4-state Potts model on the simple cubic lattice, with J₁, J₂, J₃, J₄ and J₅

The infinite simple cubic lattice consists of the integer points (x, y, z), with metric R² = x² + y² + z². Each site has one of 4 colours s, and H = Σ J δ(sᵢ, sⱼ), counting each pair once, with couplings labelled by symmetry class.

class | R² | example | pairs per site
1 | 1 | (0,0,0) to (1,0,0) | 3
2 | 2 | (0,0,0) to (1,1,0) | 6
3 | 3 | (0,0,0) to (1,1,1) | 4
4 | 4 | (0,0,0) to (2,0,0) | 3
5 | 5 | (0,0,0) to (2,1,0) | 12

Bound the ground-state energy per site, E₀, for (J₁, J₂, J₃, J₄, J₅) = (5, 3, 1, −3, −2), (10, 11, 6, 10, 2) and (−5, −1, 1, 1, 1).

With spatial averages P = ⟨δ(sᵢ, sⱼ)⟩, the energy per site is E = 3J₁P₁ + 6J₂P₂ + 4J₃P₃ + 3J₄P₄ + 12J₅P₅. An inequality that holds in every state of a small cluster can be averaged over all the cluster's symmetry images. That makes it a linear constraint on these moments in any configuration, periodic or not. Below, a, b, c, … are the values on a cluster's sites, in order, and brackets give the classes of their pairs. Each step adds a constraint that the last optimum violates, and minimizes E again. The steps were picked from a wider search, with the final certificate known.

For (5, 3, 1, −3, −2), E = 15P₁ + 18P₂ + 4P₃ − 9P₄ − 24P₅. Term by term, E ≥ −33 at the moments (P₁, P₂, P₃, P₄, P₅) = (0, 0, 0, 1, 1).
On the triangle a (0,0,0), b (2,1,0), c (1,2,0) [bc in class 2; ab, ac in 5], weights −1, 1, 1 give ⟨Σ N²⟩ = 3 + 2P₂ − 4P₅ ≥ 1, or L₁ = 1 + P₂ − 2P₅ ≥ 0. Here N is the total weight of the sites of one colour, and 4 integers with a given sum have the least Σ N² when as equal as possible. It was −1 at the last optimum; now linear programming gives E ≥ −21 at (0, 0, 0, 1, 1/2).
On the right triangle a (0,0,0), b (2,0,0), c (0,1,0) [ac in 1; ab in 4; bc in 5], weights 1, −1, 1 give ⟨Σ N²⟩ = 3 + 2P₁ − 2P₄ − 2P₅ ≥ 1, or L₂ = 1 + P₁ − P₄ − P₅ ≥ 0. It was −1/2; now E ≥ −33/2 at (0, 0, 0, 1/2, 1/2).
On the tetrahedron a (0,0,0), b (2,0,0), c (0,1,0), d (0,0,1) [ac, ad in 1; cd in 2; ab in 4; bc, bd in 5], weights 1, −1, 1, 1 give ⟨Σ N²⟩ = 4 + 4P₁ + 2P₂ − 2P₄ − 4P₅ ≥ 1+1, or L₃ = 1 + 2P₁ + P₂ − P₄ − 2P₅ ≥ 0. It was −1/2; now E ≥ −27/2 at (1/2, 0, 0, 1, 1/2).
On the tetrahedron a (1,0,0), b (2,0,0), c (0,1,0), d (0,0,1) [ab in 1; ac, ad, cd in 2; bc, bd in 5], weights 1, −1, 1, 1 give ⟨Σ N²⟩ = 4 − 2P₁ + 6P₂ − 4P₅ ≥ 1+1, or L₄ = 1 − P₁ + 3P₂ − 2P₅ ≥ 0. It was −1/2; now E ≥ −12 at (0, 0, 0, 0, 1/2).
The certificate is E + 12 = 9L₃ + 3L₄ + 4P₃, in which no term is negative. From above, a search of periodic cells suggests colour 1 at (0,0,0); colour 2 at (0,1,0); colour 3 at (0,0,1); otherwise colour 4, with periods (1,0,0), (0,2,0), (0,0,2) (4-site cell). Per cell 4 of 12, 0 of 24, 0 of 16, 12 of 12 and 16 of 48 pairs are alike, and the moments are (1/3, 0, 0, 1, 1/3), so E₀ = −12.
Relative to the ordering energy (a uniformly random configuration’s energy minus this one’s), 1 + 12 = 13, the gap went 162%, 69%, 35%, 12%, 0, and dropping one constraint reopens it to 35% (L₃) or 12% (L₄). The simpler choice of colour 1 where z ≡ 0 mod 2; otherwise colour 2 (2-site cell) has moments (2/3, 1/3, 0, 1, 2/3), so the certificate's nonzero term is L₃ = 1/3, and it lies 9·(1/3) = 3 above the lower bound.

For (10, 11, 6, 10, 2), E = 30P₁ + 66P₂ + 24P₃ + 30P₄ + 24P₅. With L₁ to L₄, E ≥ 0 at (0, 0, 0, 0, 0).
On a (0,0,0), b (1,0,0), c (0,1,0), d (0,0,1), e (1,1,1) [ab, ac, ad in 1; bc, bd, be, cd, ce, de in 2; ae in 3], unit weights give ⟨Σ N²⟩ = 5 + 6P₁ + 12P₂ + 2P₃ ≥ 4+1+1+1, or L₅ = −1 + 3P₁ + 6P₂ + P₃ ≥ 0. It was −1; now E ≥ 10 at (1/3, 0, 0, 0, 0).
On a (0,−1,0), b (−1,0,0), c (1,0,0), d (0,1,0), e (0,0,2) [ab, ac, bd, cd in 2; ad, bc in 4; ae, be, ce, de in 5], unit weights give ⟨Σ N²⟩ = 5 + 8P₂ + 4P₄ + 8P₅ ≥ 4+1+1+1, or L₆ = −1 + 4P₂ + 2P₄ + 4P₅ ≥ 0. It was −1; now E ≥ 13 at (0, 1/6, 0, 0, 1/12).
On a (−1,0,0), b (0,0,0), c (1,0,0), d (0,−1,1), e (0,1,1) [ab, bc in 1; bd, be in 2; ad, ae, cd, ce in 3; ac, de in 4], unit weights give ⟨Σ N²⟩ = 5 + 4P₁ + 4P₂ + 8P₃ + 4P₄ ≥ 4+1+1+1, or L₇ = −1 + 2P₁ + 2P₂ + 4P₃ + 2P₄ ≥ 0. It was −2/3; now E ≥ 177/11 at (0, 3/22, 2/11, 0, 5/44).
On a (0,−1,0), b (0,0,0), c (1,0,0), d (2,0,0), e (0,1,0) [ab, bc, be, cd in 1; ac, ce in 2; ae, bd in 4; ad, de in 5], unit weights give ⟨Σ N²⟩ = 5 + 8P₁ + 4P₂ + 4P₄ + 4P₅ ≥ 4+1+1+1, or L₈ = −1 + 4P₁ + 2P₂ + 2P₄ + 2P₅ ≥ 0. It was −1/2; now E ≥ 183/11 at (1/8, 7/88, 13/88, 0, 15/88).
On a (0,−1,0), b (−1,0,0), c (1,0,0), d (0,1,0), e (0,0,1) [ab, ac, ae, bd, be, cd, ce, de in 2; ad, bc in 4], unit weights give ⟨Σ N²⟩ = 5 + 16P₂ + 4P₄ ≥ 4+1+1+1, or L₉ = −1 + 8P₂ + 2P₄ ≥ 0. It was −4/11; now E ≥ 87/5 at (1/10, 1/10, 1/10, 1/10, 1/10).
On the regular octahedron a (0,0,−1), b (0,−1,0), c (−1,0,0), d (1,0,0), e (0,1,0), f (0,0,1) [ab, ac, ad, ae, bc, bd, bf, ce, cf, de, df, ef in 2; af, be, cd in 4], unit weights give ⟨Σ N²⟩ = 6 + 24P₂ + 6P₄ ≥ 4+4+1+1, or L₁₀ = −2 + 12P₂ + 3P₄ ≥ 0. It was −1/2; now E ≥ 181/10 at (37/480, 19/160, 9/160, 23/120, 17/480).
On a (0,0,−1), b (1,0,−1), c (0,−1,0), d (1,−1,0), e (0,0,0), f (2,0,0), g (0,1,0), k (1,1,0), l (0,0,1), m (1,0,1) [ab, ae, cd, ce, eg, el, gk, lm in 1; ac, ag, bd, be, bf, bk, cl, de, df, dm, ek, em, fk, fm, gl, km in 2; ad, ak, bc, bg, cm, dl, gm, kl in 3; al, bm, cg, dk, ef in 4; af, am, bl, cf, ck, dg, fg, fl in 5], unit weights give ⟨Σ N²⟩ = 10 + 16P₁ + 32P₂ + 16P₃ + 10P₄ + 16P₅ ≥ 9+9+4+4, or L₁₁ = −8 + 8P₁ + 16P₂ + 8P₃ + 5P₄ + 8P₅ ≥ 0. It was −91/24; now E ≥ 27 at (0, 1/6, 1/6, 0, 1/2).
On a (0,0,−1), b (1,0,−1), c (0,−1,0), d (1,−1,0), e (0,0,0), f (1,0,0), g (2,0,0), k (0,1,0), l (1,1,0), m (0,0,1), o (1,0,1) [ab, ae, bf, cd, ce, df, ef, ek, em, fg, fl, fo, kl, mo in 1; ac, af, ak, bd, be, bg, bl, cf, cm, de, dg, do, el, eo, fk, fm, gl, go, km, lo in 2; ad, al, bc, bk, co, dm, ko, lm in 3; am, bo, ck, dl, eg in 4; ag, ao, bm, cg, cl, dk, gk, gm in 5], unit weights give ⟨Σ N²⟩ = 11 + 28P₁ + 40P₂ + 16P₃ + 10P₄ + 16P₅ ≥ 9+9+9+4, or L₁₂ = −10 + 14P₁ + 20P₂ + 8P₃ + 5P₄ + 8P₅ ≥ 0. It was −4/3; now E ≥ 85/3 at (2/9, 1/6, 1/18, 0, 7/18).
The certificate is E − 85/3 = (7/6)L₁₀ + 2L₁₁ + L₁₂ + (23/2)P₄. Take colour 1 where 3x + 5y − z ≡ 0, 1, 8 mod 12; colour 2 for 4, 5, 9; colour 3 for 6, 7, 11; otherwise colour 4 (12-site cell). Per cell 8 of 36, 12 of 72, 8 of 48, 0 of 36 and 40 of 144 pairs are alike, and the moments are (2/9, 1/6, 1/6, 0, 5/18), so E₀ = 85/3.
Relative to the ordering energy, 87/2 − 85/3 = 91/6, the gap went 187%, 121%, 101%, 81%, 77%, 72%, 67%, 8.8%, 0, and dropping one constraint reopens it to 3.8% (L₁₀), 16% (L₁₁) or 8.8% (L₁₂). The simpler choice of colour 1 at (0,0,0), (0,3,0); colour 2 at (1,0,0), (0,1,1); colour 3 at (0,1,0), (0,2,0); otherwise colour 4, with periods (1,0,1), (1,2,−1), (−1,2,1) (8-site cell) has moments (1/6, 1/6, 1/2, 0, 1/6), so the certificate's nonzero terms are L₁₁ = 4/3 and L₁₂ = 1, and it lies 2·(4/3) + 1 = 11/3 above the lower bound.

For (−5, −1, 1, 1, 1), E = −15P₁ − 6P₂ + 4P₃ + 3P₄ + 12P₅. With L₁ to L₁₂, E ≥ −21 at (1, 1, 0, 0, 0).
On (0,0,0), (1,0,0), (2,1,0) [ab in 1; bc in 2; ac in 5], weights 1, −1, 1 give ⟨Σ N²⟩ = 3 − 2P₁ − 2P₂ + 2P₅ ≥ 1, or L₁₃ = 1 − P₁ − P₂ + P₅ ≥ 0. It was −1; now E ≥ −14 at (1, 1/6, 0, 0, 1/6).
On (0,0,0), (1,0,0), (2,0,0) [ab, bc in 1; ac in 4], weights 1, −1, 1 give ⟨Σ N²⟩ = 3 − 4P₁ + 2P₄ ≥ 1, or L₁₄ = 1 − 2P₁ + P₄ ≥ 0. It was −1; now E ≥ −12 at (1, 0, 0, 1, 0).
On the sites of L₂, weights −1, 1, 1 give ⟨Σ N²⟩ = 3 − 2P₁ − 2P₄ + 2P₅ ≥ 1, or L₁₅ = 1 − P₁ − P₄ + P₅ ≥ 0. It was −1; now E ≥ −11 at (2/3, 1/3, 0, 1/3, 0).
On a (−1,0,0), b (0,0,0), c (1,0,0), d (0,1,1) [ab, bc in 1; bd in 2; ad, cd in 3; ac in 4], weights 1, −1, 1, 1 give ⟨Σ N²⟩ = 4 − 4P₁ − 2P₂ + 4P₃ + 2P₄ ≥ 1+1, or L₁₆ = 1 − 2P₁ − P₂ + 2P₃ + P₄ ≥ 0. It was −1/3; now E ≥ −31/3 at (2/3, 1/3, 1/6, 1/3, 0).
On a (−1,−1,0), b (0,0,0), c (1,0,0), d (0,1,0) [bc, bd in 1; ab, cd in 2; ac, ad in 5], weights 1, −1, 1, 1 give ⟨Σ N²⟩ = 4 − 4P₁ + 4P₅ ≥ 1+1, or L₁₇ = 1 − 2P₁ + 2P₅ ≥ 0. It was −1/3; now E ≥ −19/2 at (1/2, 1/2, 1/4, 0, 0).
On a (0,−1,0), b (1,0,0), c (2,0,0), d (0,1,0) [bc in 1; ab, bd in 2; ad in 4; ac, cd in 5], weights 1, −1, 1, 1 give ⟨Σ N²⟩ = 4 − 2P₁ − 4P₂ + 2P₄ + 4P₅ ≥ 1+1, or L₁₈ = 1 − P₁ − 2P₂ + P₄ + 2P₅ ≥ 0. It was −1/2; now E ≥ −9 at (2/3, 1/2, 1/4, 1/3, 1/6).
On a (1,0,−1), b (0,−1,0), c (0,0,0), d (1,0,0), e (0,1,0), f (1,0,1) [ad, bc, cd, ce, df in 1; ac, bd, cf, de in 2; ab, ae, bf, ef in 3; af, be in 4], weights 1, 1, −1, −1, 1, 1 give ⟨Σ N²⟩ = 6 − 6P₁ − 8P₂ + 8P₃ + 4P₄ ≥ 1+1, or L₁₉ = 2 − 3P₁ − 4P₂ + 4P₃ + 2P₄ ≥ 0. It was −1/3; now E ≥ −26/3 at (2/3, 1/2, 1/3, 1/3, 1/6).
On a (0,0,0), b (1,0,0), c (2,0,0), d (0,1,0), e (1,1,0), f (2,1,0), g (0,2,0), k (1,2,0), l (2,2,0), with [ab] for δ(a, b), add these lines, whose means follow the arrows:
  −([ab] + [ad] + [bc] + [cf] + [dg] + [fl] + [gk] + [kl]) − 4([be] + [de] + [ef] + [ek]) → −24P₁
  −4([ae] + [ce] + [eg] + [el]) → −16P₂
  [ac] + [ag] + [cl] + [gl] → 4P₄
  4([af] + [ak] + [bg] + [bl] + [cd] + [ck] + [dl] + [fg]) → 32P₅
Over 4⁹ states the least sum is −16, so L₂₀ = 4 − 6P₁ − 4P₂ + P₄ + 8P₅ ≥ 0. It was −1/3; now E ≥ −17/2 at (3/4, 1/2, 5/16, 1/2, 1/4).
The certificate is E + 17/2 = (1/2)L₁₄ + 4L₁₇ + L₁₉ + (1/2)L₂₀. Take colour 1 at (0,0,0), (0,3,0), (0,0,3), (0,3,3); colour 2 at (0,2,1), (0,3,1), (0,2,2), (0,3,2); colour 3 at (0,0,1), (0,1,1), (0,0,2), (0,1,2); otherwise colour 4, with periods (1,0,0), (0,4,0), (0,0,4) (16-site cell). Per cell 32 of 48, 40 of 96, 16 of 64, 16 of 48 and 32 of 192 pairs are alike, and the moments are (2/3, 5/12, 1/4, 1/3, 1/6), so E₀ = −17/2.
Relative to the ordering energy, −1/2 + 17/2 = 8, the gap went 156%, 69%, 44%, 31%, 23%, 13%, 6.3%, 2.1%, 0, and dropping one constraint reopens it to 6.3% (L₁₄), 10% (L₁₇), 3.1% (L₁₉) or 2.1% (L₂₀). The simpler choice of colour 1 where z ≡ 0, 1 mod 4; otherwise colour 2 (4-site cell) has moments (5/6, 2/3, 1/2, 2/3, 1/2), so the certificate's nonzero terms are L₁₇ = 1/3, L₁₉ = 1/6 and L₂₀ = 1, and it lies 4·(1/3) + 1/6 + (1/2)·1 = 2 above the lower bound.

The searches whose results were kept took 3 s.